Ising model on the hcp lattice, with J₁, J₁′, W₁, W₂ and h

The infinite hcp lattice consists of the integer points (x, y, z) with x − y ≡ 0 mod 3 for even z and x − y ≡ 1 mod 3 for odd z, with metric R² = x² + xy + y² + 2z². Each site has a spin σ = ±1, and H = Σ J σᵢσⱼ + Σ W σᵢσⱼσₖ − Σ h σᵢ, counting each pair once, with couplings labelled by symmetry class. W₁ acts on every image of the equilateral triangle (0,0,0), (1,1,0), (−1,2,0) (1 per site). W₂ acts on every image of the equilateral triangle (0,0,0), (1,1,0), (1,0,1) (6 per site).

class | R² | example | pairs per site
1 | 3 | (0,0,0) to (1,1,0), Δz = 0 | 3
1′ | 3 | (0,0,0) to (1,0,1), Δz = ±1 | 3

Bound the ground-state energy per site, E₀, for (J₁, J₁′, W₁, W₂, h) = (3, −3, 1, −1, 1), (5, −1, −2, −1, 1), (3, 2, −1, 1, 7), (5, 4, 3, 2, 12) and (6, 3, 1, −3, 13).

With spatial averages M = ⟨σ⟩, C = ⟨σᵢσⱼ⟩ and T = ⟨σᵢσⱼσₖ⟩, the energy per site is E = 3J₁C₁ + 3J₁′C₁′ + W₁T₁ + 6W₂T₂ − hM. An inequality that holds in every state of a small cluster can be averaged over all the cluster's symmetry images. That makes it a linear constraint on these moments in any configuration, periodic or not. Below, a, b, c, … are the values on a cluster's sites, in order, and brackets give the classes of their pairs. Each step adds a constraint that the last optimum violates, and minimizes E again. The steps were picked from a wider search, with the final certificate known.

For (3, −3, 1, −1, 1), E = −M + 9C₁ − 9C₁′ + T₁ − 6T₂. Term by term, E ≥ −26 at the moments (M, C₁, C₁′, T₁, T₂) = (1, −1, 1, −1, 1).
On the pair a (0,0,0), b (1,1,0) [in class 1], L₁ = ⟨(1−a)(1−b)⟩ = 1 − 2M + C₁ ≥ 0. It was −2 at the last optimum; now linear programming gives E ≥ −25 at (0, −1, 1, −1, 1).
On the equilateral triangle a (0,0,0), b (1,1,0), c (1,0,1) [ab in class 1; ac, bc in 1′], ⟨(a+b−c)²⟩ = 3 + 2C₁ − 4C₁′ ≥ 1, as the sum is odd, so L₂ = 1 + C₁ − 2C₁′ ≥ 0. It was −2; now E ≥ −16 at (0, −1, 0, −1, 1).
On (0,0,0), (1,1,0), (−1,2,0) [all pairs in class 1], (a+b+c)² ≥ 1 gives L₃ = 1 + 3C₁ ≥ 0. It was −2; now E ≥ −40/3 at (1/3, −1/3, 1/3, −1, 1).
On (0,0,0), (1,1,0), (1,0,1) [ab in 1; ac, bc in 1′; abc in T₂], L₄ = ⟨(1+a)(1+b)(1−c)⟩ = 1 + M + C₁ − 2C₁′ − T₂ ≥ 0. It was −2/3; now E ≥ −31/3 at (1/3, −1/3, 0, −1, 1).
On the sites of L₄, L₅ = ⟨(1−a)(1−b)(1−c)⟩ = 1 − 3M + C₁ + 2C₁′ − T₂ ≥ 0. It was −4/3; now E ≥ −28/3 at (1/3, −1/3, 1/3, −1, 1/3).
On the regular tetrahedron a (2,−1,0), b (0,0,0), c (1,1,0), d (1,0,1) [ab, ac, bc in class 1; abd, acd, bcd in T₂], ⟨(1−a)(1−b)(1−c)(1−d) + (1+a)(1+b)(1+c)(1−d)⟩ = 2 − 2M + 6C₁ − 6T₂, so L₆ = 1 − M + 3C₁ − 3T₂ ≥ 0. It was −4/3; now E ≥ −8 at (1, 1, 1, −1, 1).
On (0,0,0), (1,1,0), (−1,2,0), add these lines, whose means follow the arrows:
  −(a + b + c) → −3M
  −(ab + ac + bc) → −3C₁
  3abc → 3T₁
Over 2³ states the least sum is −3, so L₇ = 1 − M − C₁ + T₁ ≥ 0. It was −2; now E ≥ −50/7 at (1/7, −1/7, 3/7, −1, 1/7).
The certificate is E + 50/7 = (24/7)L₂ + (15/14)L₄ + (23/14)L₆ + (3/7)L₇ + (4/7)(1 + T₁), in which no term is negative. From above, a search of periodic cells suggests σ = −1 only where 2x − 4y + 7z ≡ 0, 1, 2, 3, 6, 11 mod 14 (14-site cell). Per cell 24 of 42 and 12 of 42 pairs are antiparallel, which matches the optimum, so E₀ = −50/7.
Relative to the ordering energy (a uniformly random configuration’s energy minus this one’s), 50/7, the gap went 264%, 250%, 124%, 87%, 45%, 31%, 12%, 0, and dropping one constraint reopens it to 21% (L₂), 26% (L₄), 31% (L₆) or 12% (L₇). For general couplings the multipliers are (9J₁ − 6J₁′ + 24W₂ + 3h)/7 on L₂, (−18J₁ − 9J₁′ − 48W₂ − 6h)/14 on L₄, (6J₁ + 3J₁′ − 12W₂ + 2h)/14 on L₆, (3h − 12J₁ − 6J₁′ − 18W₂)/7 on L₇ and (12J₁ + 6J₁′ + 7W₁ + 18W₂ − 3h)/7 on (1 + T₁). Varying W₁ alone, the proof holds for W₁ ≥ 3/7. Below 3/7 the structure is beaten by σ = +1 everywhere, with moments (1, 1, 1, 1, 1).

For (5, −1, −2, −1, 1), E = −M + 15C₁ − 3C₁′ − 2T₁ − 6T₂. With L₁ to L₇, E ≥ −8 at (0, −1/3, 1/3, 1, 0).
On (0,0,0), (1,1,0), (−1,2,0) [all pairs in class 1; abc in T₁], L₈ = ⟨(1−a)(1−b)(1−c)⟩ = 1 − 3M + 3C₁ − T₁ ≥ 0. It was −1; now E ≥ −23/3 at (−1/3, −1/3, 1/9, 1, 1/9).
The certificate is E + 23/3 = (8/3)L₃ + (3/2)L₄ + (3/2)L₆ + (1/3)L₈ + (5/3)(1 − T₁). Take σ = +1 only where x + y ≡ 0 mod 3 (6-site cell). Per cell 12 of 18 and 8 of 18 pairs are antiparallel, which matches the optimum, so E₀ = −23/3.
Relative to the ordering energy, 23/3, the gap went 4.3%, 0, and dropping one constraint reopens it to 70% (L₃), 17% (L₄), 52% (L₆) or 4.3% (L₈). As T₂ = 1/9 + (2/9)L₃ − (1/3)L₆ + (1/9)L₈ − (1/9)(1 − T₁), any configuration within ε of E₀ has 1/9 − (2/9)ε ≤ T₂ ≤ 1/9 + (1/3)ε.

For (3, 2, −1, 1, 7), E = −7M + 9C₁ + 6C₁′ − T₁ + 6T₂. With L₁ to L₈, E ≥ −131/9 at (−1/9, −1/3, −1, 1/3, −1).
On the sites of L₂, (a+b+c)² ≥ 1 gives L₉ = 1 + C₁ + 2C₁′ ≥ 0. It was −4/3; now E ≥ −37/3 at (1/3, −1/3, −1/3, −1, −1).
On the sites of L₆, ⟨(1−a)(1−b)(1−c)(1+d) + (1+a)(1+b)(1+c)(1+d)⟩ = 2 + 2M + 6C₁ + 6T₂, so L₁₀ = 1 + M + 3C₁ + 3T₂ ≥ 0. It was −8/3; now E ≥ −9 at (1/2, 1/2, −1/2, 1, −1).
On (0,0,0), (1,0,1) [in class 1′], L₁₁ = ⟨(1−a)(1−b)⟩ = 1 − 2M + C₁′ ≥ 0. It was −1/2; now E ≥ −39/5 at (1/5, 1/5, −3/5, 1, −3/5).
On a (0,0,0), b (1,1,0), c (−1,2,0), d (1,0,1), e (0,2,1), add:
  2b → 2M
  de − ac → 0, in class 1
  ad + ce → 2C₁′
  −abc → −T₁
  abd + bce + bde → 3T₂
Over 2⁵ states the least sum is −2, so L₁₂ = 2 + 2M + 2C₁′ − T₁ + 3T₂ ≥ 0. It was −8/5; now E ≥ −7 at (1/3, 1/9, −1/3, 1/3, −5/9).
The certificate is E + 7 = (3/2)L₅ + (1/2)L₈ + 2L₁₀ + 2L₁₁ + (1/2)L₁₂. Take σ = −1 only where x − y ≡ 0, 4 mod 9 (6-site cell). Per cell 8 of 18 and 12 of 18 pairs are antiparallel, which matches the optimum, so E₀ = −7.
Relative to the ordering energy, 7, the gap went 108%, 76%, 29%, 11%, 0, and dropping one constraint reopens it to 7.1% (L₅), 8.2% (L₈), 76% (L₁₀), 16% (L₁₁) or 11% (L₁₂). For general couplings the multipliers are (4J₁ + 6J₁′ + W₁ − 10W₂ − h)/4 on L₅, (2J₁ − 6J₁′ − 7W₁ − 2W₂ + h)/12 on L₈, (J₁ + W₁ + 2W₂)/2 on L₁₀, (W₁ + 14W₂ + 2h − 5J₁ − 3J₁′)/3 on L₁₁ and (6J₁′ + 2W₂ − 2J₁ − 5W₁ − h)/12 on L₁₂. Varying h alone, the proof holds for 4 ≤ h ≤ 13. Above 13 the structure is beaten by σ = −1 only at (0,0,0), (0,2,1), with periods (0,0,2), (2,2,0), (−2,4,0) (8-site cell, D0₁₉ order), with moments (1/2, 0, 0, −1/2, −1/2).

For (5, 4, 3, 2, 12), E = −12M + 15C₁ + 12C₁′ + 3T₁ + 12T₂. With L₁ to L₁₂, E ≥ −78/5 at (1/5, 1/5, −3/5, −3/5, −3/5).
On a (2,−1,0), b (0,0,0), c (3,0,0), d (1,1,0), e (−1,2,0), f (2,2,0), g (0,3,0), k (1,0,1), l (2,1,1), m (0,2,1), add:
  4(k + l + m) + 3(a + b + c + e + f + g) − 18d → 12M
  6(ab + cf + eg) + 3(ad + bd + cd + de + df + dg) − 2(kl + km + lm) − 6(ac + be + fg) → 12C₁
  3(ak + bk + cl + em + fl + gm) + 2(dk + dl + dm) → 24C₁′
  6(acd + bde + dfg) → 18T₁
  6(abk + cfl + egm) + 3(adk + bdk + cdl + dem + dfl + dgm) + 2(dkl + dkm + dlm) → 42T₂
Over 2¹⁰ states the least sum is −36, so L₁₃ = 6 + 2M + 2C₁ + 4C₁′ + 3T₁ + 7T₂ ≥ 0. It was −8/5; now E ≥ −44/3 at (1/3, 1/9, −1/3, −5/9, −5/9).
The certificate is E + 44/3 = (43/12)L₅ + (5/4)L₇ + (23/6)L₁₀ + (5/2)L₁₁ + (7/12)L₁₃. Take σ = −1 only at (0,0,0), (2,2,0), (1,4,0), (4,0,1), (5,1,1), (0,2,1), with periods (0,0,2), (3,3,0), (−3,6,0) (18-site cell). Per cell 24 of 54 and 36 of 54 pairs are antiparallel, which matches the optimum, so E₀ = −44/3.
Relative to the ordering energy, 44/3, the gap went 6.4%, 0, and dropping one constraint reopens it to 18% (L₅), 4.1% (L₇), 19% (L₁₀), 5.7% (L₁₁) or 6.4% (L₁₃). The simpler choice of σ = −1 only at (0,0,0), (0,2,1), with periods (0,0,2), (2,2,0), (−2,4,0) (8-site cell, D0₁₉ order) has moments (1/2, 0, 0, −1/2, −1/2), so the certificate's nonzero term is L₁₃ = 2, and it lies (7/12)·2 = 7/6 above the lower bound.

For (6, 3, 1, −3, 13), E = −13M + 18C₁ + 9C₁′ + T₁ − 18T₂. With L₁ to L₁₃, E ≥ −103/9 at (−1/3, 5/9, −7/9, −7/9, 1).
On the regular octahedron a (0,0,0), b (1,1,0), c (−1,2,0), d (1,0,1), e (−1,1,1), f (0,2,1), add:
  −(a + b + c + d + e + f) → −6M
  ab + ac + bc + de + df + ef → 6C₁
  2(ad + ae + bd + bf + ce + cf) → 12C₁′
  2(abc + def) → 4T₁
  −(abd + ace + ade + bcf + bdf + cef) → −6T₂
Over 2⁶ states the least sum is −6, so L₁₄ = 3 − 3M + 3C₁ + 6C₁′ + 2T₁ − 3T₂ ≥ 0. It was −32/9; now E ≥ −29/3 at (−1/3, 5/9, −7/9, 1, 1).
On a (1,0,−1), b (−1,1,−1), c (2,1,−1), d (0,2,−1), e (2,−1,0), f (0,0,0), g (3,0,0), k (1,1,0), l (−1,2,0), m (2,2,0), o (0,3,0), p (1,0,1), r (−1,1,1), s (2,1,1), t (0,2,1), add:
  −3(b + c + r + s) − 6(a + d + p + t) − 12(f + l) → −60M
  6(ef + ek + fk + gk + gm + kl + km + ko + lo) + 3(ab + ac + ad + bd + cd + pr + ps + pt + rt + st) − 6(eg + mo) → 72C₁
  6(af + ak + bf + bl + ck + dk + dl + fp + fr + kp + ks + kt + lr + lt) + 3(ae + cg + cm + do + ep + gs + ms + ot) → 108C₁′
  2(el + em + fg + fo + go + lm) − 6(bc + rs) → 0, in a further class 4′, with R² = 9
  6fkl − 6(egk + kmo) → −6T₁
  −3(abf + ack + adk + aef + bdl + bfl + cdk + cgm + dlo + efp + flr + fpr + gms + kps + kpt + kst + lot + lrt) − 6(afk + dkl + fkp + klt) → −78T₂
Over 2¹⁵ states the least sum is −76, so L₁₅ = 38 − 30M + 36C₁ + 54C₁′ − 3T₁ − 39T₂ ≥ 0. It was −16; now E ≥ −83/9 at (−1/9, −1/27, −13/27, 1/3, 1/3).
The certificate is E + 83/9 = (49/24)L₅ + (53/12)L₆ + (1/12)L₉ + (13/24)L₁₄ + (1/36)L₁₅. Take σ = +1 only at (0,0,0), (1,1,0), (2,2,0), (0,3,0), (4,0,1), (−1,1,1), (5,1,1), (0,5,1), with periods (0,0,2), (3,3,0), (−3,6,0) (18-site cell). Per cell 28 of 54 and 40 of 54 pairs are antiparallel, which matches the optimum, so E₀ = −83/9.
Relative to the ordering energy, 83/9, the gap went 24%, 4.8%, 0, and dropping one constraint reopens it to 19% (L₅), 95% (L₆), 0.30% (L₉), 18% (L₁₄) or 4.8% (L₁₅). The simpler choice of σ = −1 only where x + y ≡ 0 mod 2 (4-site cell, B19 order) has moments (0, −1/3, −1/3, 0, 0), so the certificate's nonzero term is L₁₅ = 8, and it lies (1/36)·8 = 2/9 above the lower bound.

The searches whose results were kept took 3 s.